Weighted clusters for the spin-1/2 Heisenberg model on the frustrated bilayer anisotropic triangular lattice, J = (1, 0.2, 1, 0.8, 0.6)

Spins 1/2 sit on the infinite frustrated bilayer anisotropic triangular lattice. Its 2D cell has two sites (A1, A2), and A1(0,1) is A1 shifted by (0,1) cells. Each cell's 13 bonds form five symmetry classes:
class 1, J₁ = 1: A1–A1(0,1), A1–A1(1,−1), A2–A2(0,1), A2–A2(1,−1) (in a layer, making separate nets)
class 2, J₂ = 0.2: A1–A1(1,0), A2–A2(1,0) (in a layer, making chains)
class 3, J₃ = 1: A1–A2 (rungs, making dimers)
class 4, J₄ = 0.8: A1–A2(0,1), A1–A2(0,−1), A1–A2(1,−1), A1–A2(−1,1) (diagonals between the layers, making separate nets)
class 5, J₅ = 0.6: A1–A2(1,0), A1–A2(−1,0) (diagonals between the layers, making chains)
H = Σ J Sᵢ·Sⱼ counts each bond once, with ħ = 1. Bound the ground-state energy per site, e.

Bounds are rounded outwards (lower ones down, upper ones up). Gaps and percentages come from the printed numbers.

Let c₁, c₂, c₃, c₄, c₅ be the means of ⟨S·S⟩ over each class. Then e = 2c₁ + 0.2 c₂ + 0.5 c₃ + 1.6 c₄ + 0.6 c₅. Adding angular momenta shows −c₂ ≥ −1/4 on a bond, 4c₁ ≥ −3/2 on a four-arm star (A1, A1(0,1), A1(0,−1), A1(1,−1), A1(−1,1)), c₁ + c₄ + c₅ ≥ −3/4 on a triangle (A1, A2(1,0), A2(0,1)) and 6c₁ + 2c₂ + 2c₃ + 6c₄ + 2c₅ ≥ −3 on a complete multipartite graph of 1 + 1 + 1 + 1 + 3 sites (A1(0,−1), A2(0,−1), A1(1,−1), A2(1,−1), A1, A2, A1(1,−2)). Multiplying by 0.3, 0.1, 0.1 and 0.25 and summing gives e ≥ −1.0500.

Any state bounds e from above. These repeat a unit along the given cell vectors, perhaps with commuting or disjoint gates on top, so that interval arithmetic can evaluate them on the infinite lattice.
optimized unit | repeated by | e ≤
four unentangled spins | (1,0) (1,−2) | −0.575 + 10⁻⁶
four spins with 26 commuting gates exp(−iθSᶻSᶻ), one a bond, in local axes | (1,0) (1,−2) | −0.7138
one 16-site cluster | (2,0) (2,−4) | −0.6841
one 16-site cluster joined by four 4-site gates | (2,0) (2,−4) | −0.7250

For Anderson's cluster bound, spread one cell's total couplings, 4 for c₁, 0.4 for c₂, 1 for c₃, 3.2 for c₄ and 1.2 for c₅, over the matching terms in a cluster, to make an operator W. Averaged over its symmetry copies, ⟨W⟩ = 2e in the ground state, so e ≥ λ/2 for its lowest eigenvalue λ. The weights can be tuned, and other terms added with weights that cancel over equivalent places, since neither changes that average. These are six of 50 clusters tried with tuned weights, each the best trade-off of bound and simplicity in its size range, except V, picked as a weaker contrast:
I, a 6-site simplex: A1, A2, A1(1,0), A1(0,1), A2(1,0), A2(0,1)
II, a 5-site simplex with two of its 19 neighbours: A1, A2, A1(0,1), A2(1,0), A2(0,1), A1(1,0), A2(−1,2)
III, a class-3 bond with eight of its twelve neighbours: A1, A2, A1(0,1), A1(0,−1), A2(0,1), A2(0,−1), A1(1,−1), A1(−1,1), A2(1,−1), A2(−1,1)
IV, A1 with nine of its 13 neighbours and two further sites: A1, A2, A1(0,1), A1(0,−1), A1(1,−1), A1(−1,1), A1(1,−2), A1(−1,2), A2(0,1), A2(0,−1), A2(1,−1), A2(−1,1)
V, a tetrahedron with eight of its 16 neighbours: A1, A2, A1(1,0), A2(1,0), A1(0,1), A2(0,1), A1(1,−1), A2(1,−1), A1(−1,0), A2(−1,0), A1(2,0), A2(2,0)
VI, a tetrahedron with twelve of its 16 neighbours: A1, A2, A1(1,0), A2(1,0), A1(0,1), A2(0,1), A1(1,−1), A2(1,−1), A1(0,−1), A2(0,−1), A1(1,1), A1(−1,1), A2(1,1), A2(−1,1), A1(2,−1), A2(2,−1)

The table has certified lower bounds on e, with the number of free weights in brackets. The gap is from a row's best bound to the best trial state's energy, relative to that energy's magnitude, 0.7250.
cluster | sites | bonds by class | equal weights | tuned weights | added pair terms | added four-site terms | gap | seconds
I | 6 | 4+2+3+4+2 | −1.0800 | −1.0375 (1) | none free | none free | 43% | <0.1
II | 7 | 5+2+3+5+2 | −1.0607 | −0.9416 (12) | none free | −0.9415 (42) | 30% | 0.1
III | 10 | 8+4+5+8+4 | −0.8630 | −0.8048 (1) | none free | none free | 11% | 0.7
IV | 12 | 12+4+5+12+4 | −0.9076 | −0.8048 (6) | −0.8048 (10) | −0.8048 (115) | 11% | 4
V | 12 | 8+6+6+8+6 | −1.3354 | −0.9750 (4) | none free | −0.9650 (14) | 33% | 0.9
VI | 16 | 16+10+8+16+10 | −0.8109 | −0.7981 (6) | −0.7981 (8) | not run | 10% | 10
On VI, tuned weights close 15% of the gap from −0.8109 and added pair terms none. The 10 sites of III beat the 12 of V by 0.1602.

Number the sites of III from 1 to 10. Each row's terms share its weight evenly.
for | terms | equal weight | mean in a ground state of that W | tuned weight
c₁ | 1–3, 1–4, 1–7, 1–8, 2–5, 2–6, 2–9, 2–10 | 4 | −0.249 | 4
c₂ | 3–8, 4–7, 5–10, 6–9 | 0.4 | 0.250 | 0.4
c₃ | 1–2 | 0.2 | 0.221 | 0.5
c₃ | 3–5, 4–6, 7–9, 8–10 | 0.8 | −0.252 | 0.5
c₄ | 1–5, 1–6, 1–9, 1–10, 2–3, 2–4, 2–7, 2–8 | 3.2 | −0.115 | 3.2
c₅ | 3–10, 4–9, 5–8, 6–7 | 1.2 | −0.254 | 1.2
Equal weights let c₃ be −0.252 on 3–5 but 0.221 on the equivalent 1–2. Tuning gives these two terms the weights 0.13 and 0.50, and both means become 0.243 in a mixture of the tuned W's lowest states. For total Sᶻ = 1, 2, 3, 4, 5, W's lowest levels are −1.6097, −1.6097, −1.6097, 0.1430, 2.4500, and no other sector goes below the least of them. With these rounded weights, interval Cholesky factorization proves W ≥ −1.6097, so e ≥ −0.8049. The table's −0.8048 comes from a separate certificate, with the weights tuned to seven decimals.

The best lower bound is the table's entry for VI with tuned weights, whose certificate isn't printed. So −0.7981 ≤ e ≤ −0.7250, which is 0.1500 to 0.2231 below the unentangled state's −0.575. Diagonalizing 20 sites with periods (4,−2) (1,2) gives an uncertified −0.7940.
uncertified mean | optimum of cluster VI | best trial state | difference × coefficient in e
c₁ | −0.3190 | −0.2970 | 0.0440
c₂ | 0.2051 | 0.2095 | 0.0009
c₃ | 0.2440 | 0.2454 | 0.0007
c₄ | −0.2768 | −0.2626 | 0.0227
c₅ | 0.1998 | 0.2076 | 0.0047
The last column adds up to 0.0730, which differs from cluster VI's gap of 0.0731 owing to rounding.

Retuning cluster III, without added terms, at other values of J₂ gives these bounds, beside some of its uncertified means:
J₂ | e ≥ | c₂
−0.4 | −0.9548 | 0.25
−0.2 | −0.9048 | 0.25
0 | −0.8548 | 0.25
0.4 | −0.8018 | −0.25
0.6 | −0.8515 | −0.25
1 | −0.9520 | −0.26
Used as a trial state at another J₂, the original ground state has energy e + (c₂)(J₂ − 0.2), which can't be below that row's bound. Since e ≤ −0.7250, J₂ = 1 gives c₂ ≥ (−0.9520 + 0.7250)/0.8 ≥ −0.284.